A static Holstein distortion of the Hubbard model on a chain with four-rings and eight sites per cell at n = 1

Spin-½ electrons move on an infinite one-dimensional lattice with sites A, B, C, D, E, F, G and L in each cell. Each cell's bonds, with the far end's cell offset in brackets, are of three types:
  α: A–D, B–C, E–L, F–G
  β: C–D, G–L
  γ: C–L, D–G, G–D(1), L–C(1)
Coordination numbers are 1 for A, B, E and F, and 4 for C, D, G and L.

  H = −Σ_bonds t T_ij + Σ_sites (U/2) q_i²,

with T_ij = Σ_σ (c†_iσ c_jσ + h.c.) and q_i = n_i − 1. Here t = 1 and U = 6. There is n = 1 electron per site, and e is the ground-state energy per site. A static distortion adds u n_i to H on A and F, and subtracts it on B and E, at an elastic cost Ku² per site, with |u| ≤ 4. For which K does the minimum of Φ = e(u) + Ku² provably lie at u ≠ 0, and where?

Bounds on e, Φ and |u| are rounded outwards (lower ones down, upper ones up), and the limits on K down. Gaps come from the printed numbers.

Lower bounds come from Anderson's argument. In a symmetry-averaged state equivalent terms have equal means, so one cell of H − μ Σ q_i has the same mean as any cluster operator h with the same total coefficient for each type of term. That mean is at least the lowest level of h over all particle numbers, or the sum of these if several clusters share h. The equivalent sites are A ~ B ~ E ~ F and C ~ D ~ G ~ L. At u ≠ 0 only the symmetries that keep the distortion count, so some types split. The coefficients are optimized on the sites C0 D0 G0 L0 (I) and A0 B0 C0 D0 (II), and then on C0 D0 E0 F0 G0 L0 C1 D1, there with T_ij and S_i·S_j allowed on further pairs (S_i the spin at i), in 6 s a point. Sites are named by position, so B1 is site B of cell 1. Upper bounds are from matrix-product states of bond dimension up to 56. The gap between the two is given relative to the energy 0.459 that the undistorted trial state gains over uncorrelated sites, filled at random so as to minimize just the on-site terms. These have energy 0.

At u = 0, with sites numbered from 1 as listed, the coefficients on four sites round to
  h on I = −1.85(T_12 + T_34)/2 − 4(T_14 + T_23)/2 + 11.77(q_1² + q_2² + q_3² + q_4²)/4.
  h on II = −4(T_14 + T_23)/2 − 0.15 T_34 + 12(q_1² + q_2²)/2 + 0.23(q_3² + q_4²)/2.
With 0, 1, 2, … electrons the lowest levels are about 11.77, 5.90, 0.83, −1.94, −4.120, −1.94, 0.83, 5.90, 11.77 on I; 12.23, 5.60, −1.00, −2.56, −3.962, −2.56, −1.00, 5.60, 12.23 on II. The proved minima give e ≥ [−4.1199 − 3.9618]/8 ≥ −1.011.

At u = 2, the coefficients on four sites, at μ = 0, round to
  h on I = −2(T_12 + T_34)/2 − 2 T_14 − 2 T_23 + 4.78(q_1² + q_4²)/2 + 4.78(q_2² + q_3²)/2 + 2.03(q_1 + q_4)/2 − 2.03(q_2 + q_3)/2.
  h on II = −2 T_14 − 2 T_23 + 6 q_1² + 6 q_2² + 1.22 q_3² + 1.22 q_4² + 4 q_1 − 4 q_2 − 2.03 q_3 + 2.03 q_4.
The levels are about 9.56, 3.75, −0.92, −3.28, −4.616, −3.28, −0.92, 3.75, 9.56 on I; 14.44, 3.89, −0.66, −3.700, −3.702, −3.700, −0.66, 3.89, 14.44 on II. The proved minima give e ≥ [−4.6165 − 3.7023]/8 ≥ −1.040.

The table's other lower bounds, including all those on 8 sites, come from separate certificates that are not shown. Unless stated otherwise, what follows uses the better lower bound in each row.
u | lower bound, 4 sites | lower bound, 8 sites | upper bound | gap
0 | −1.011 | −0.513 | −0.459 | 12%
0.25 | −1.011 | −0.514 | – | –
0.5 | −1.011 | −0.515 | −0.460 | 12%
1 | −1.013 | −0.521 | −0.466 | 12%
1.5 | −1.023 | −0.532 | −0.476 | 12%
2 | −1.040 | −0.551 | −0.492 | 13%
2.5 | −1.068 | −0.582 | −0.517 | 14%
3 | −1.112 | −0.669 | −0.562 | 23%
4 | −1.347 | −1.024 | – | –

The lattice distorts if some trial state has Φ below the lower bound at u = 0:
  u = 0.5: −0.460 is too high
  u = 1: −0.466 is too high
  u = 1.5: −0.476 is too high
  u = 2: −0.492 is too high
  u = 2.5: (−0.513 + 0.517)/2.5² proves it for K < 0.0006
  u = 3: (−0.513 + 0.562)/3² proves it for K < 0.005
So u ≠ 0 for every K < 0.005. The bound from four sites would prove nothing. If the trial energy at u = 0 were exact, the limit would be 0.011.

A symmetry reverses u, and e is concave in u since H is linear in it. So between grid points e lies above the chords of the lower bounds. At K = 0.0044 the best trial state has Φ ≤ −0.562 + 0.0044 × 3² ≤ −0.522.
range of u | slope of the chord | Φ is at least | verdict
0 to 0.25 | −0.004 | −0.514 | excluded
0.25 to 0.5 | −0.004 | −0.514 | excluded
0.5 to 1 | −0.012 | −0.517 | excluded
1 to 1.5 | −0.022 | −0.523 | possible
1.5 to 2 | −0.038 | −0.534 | possible
2 to 2.5 | −0.062 | −0.555 | possible
2.5 to 3 | −0.174 | −0.630 | possible
3 to 4 | −0.355 | −0.954 | possible
Solving for the crossings, and rounding outwards, leaves 1.48 ≤ |u| ≤ 4.

At K = 0.003, u = 3 gives Φ ≤ −0.535, which leaves 1.84 ≤ |u| ≤ 4. At K = 0.009, u = 3 gives Φ ≤ −0.481, which leaves every u. At K = 0.03, u = 0 gives Φ ≤ −0.459, which leaves |u| ≤ 1.6 or 3.36 ≤ |u| ≤ 4.